Particular solutions in a notched hexagon

The vertices are A(0, 0), B(1, 1), C(1, 0), D(4, 1), E(5, 2) and F(0, 2), anticlockwise. Enclose the lowest eigenvalues of the continuum −∇² with hard walls.

Bounds are rounded outwards (lower ones down, upper ones up), and the relative error ε is rounded up.

In polar coordinates about a corner, with θ = 0 on the next side and continuous across the polygon, write [ν] = J_ν(2.27r) sin νθ. If ν is a multiple of 180°/angle, this vanishes on both adjacent sides. The sum u of the terms below solves −∇²u = 2.27²u exactly, and is fitted to be small on the walls. Every fit starts from an accurate finite-element estimate of the level.

corner | angle | terms | r, θ at (2, 1.2) | value there
A | 45° | 0.29[4] | 2.332, −14.0° | −0.096
B | 315° | 0.84[4/7] + 0.5[8/7] + 0.07[12/7] − 0.46[16/7] − 0.74[20/7] − 0.47[24/7] + 0.15[4] + 0.29[32/7] | 1.020, 101.3° | 0.844
C | 71.57° | 0.08[2.515] | 1.562, 31.8° | 0.036
D | 153.43° | 0.4[1.173] − 0.61[2.346] + 0.2[3.519] | 2.010, 129.3° | 0.208
E | 45° | −0.09[4] | 3.105, 14.9° | −0.011
F | 90° | 0.23[2] − 0.01[4] | 2.154, 68.2° | 0.017

side | u at its midpoint, corner by corner | proved bound on its size along the side
AB | −0.0104 − 0.0643 + 0.0060 + 0.0595 = −0.0092 | 0.0097
BC | −0.0216 − 0.0694 + 0.0228 + 0.0702 = 0.0020 | 0.018
CD | −0.078 + 0.184 − 0.019 − 0.061 = 0.026 | 0.037
DE | 0.0192 − 0.0217 − 0.0020 + 0.0115 = 0.0070 | 0.0075
EF | −0.0108 − 0.1902 + 0.0027 + 0.2051 = 0.0068 | 0.015
FA | 0.0349 − 0.0320 + 0.0112 − 0.0071 = 0.0070 | 0.015

On the disc of radius 0.8 about (2, 1.2), the angular mean of u is 0.998 J₀(2.27r), whose square integrates to 0.998²π×0.8²(J₀² + J₁²), with J₀ = 0.331 and J₁ = 0.582 at the rim. So ‖u‖ ≥ 0.947. Then ε = (wall maximum)√area/‖u‖ ≤ 0.037√6.5/0.947 ≤ 0.10, and Moler–Payne puts a level between 2.27²/(1 ± ε), in [4.68, 5.73]. It is λ₁, since finite elements prove λ₂ ≥ 8.19. Longer sums, with the wavenumber refitted, give:

terms | relative error ε | lower | upper | time
24 | 0.018 | 5.08 | 5.28 | 0.5 s
32 | 0.0049 | 5.154 | 5.206 | 0.7 s
40 | 0.0011 | 5.174 | 5.186 | 0.7 s
48 | 0.00033 | 5.1781 | 5.1816 | 0.9 s

With one corner left out and all 40 terms placed at the others, ε is useless without B (ν = 4/7), 0.0098 without D (ν = 1.173), 0.0011 without C (ν = 2.515), 0.0010 without A (ν = 4), 0.00098 without E (ν = 4) and 0.00068 without F (ν = 2).

Higher levels are enclosed in the same way, and numbered by finite-element bounds on their neighbours.

level | the one before ≤ | the next ≥ | ε, 48 terms | enclosure
2 | 5.18 | 10.8 | 0.00049 | 8.3345 to 8.3428
3 | 8.34 | 13.5 | 0.00087 | 11.021 to 11.041
4 | 11.1 | 16.1 | 0.00042 | 13.752 to 13.764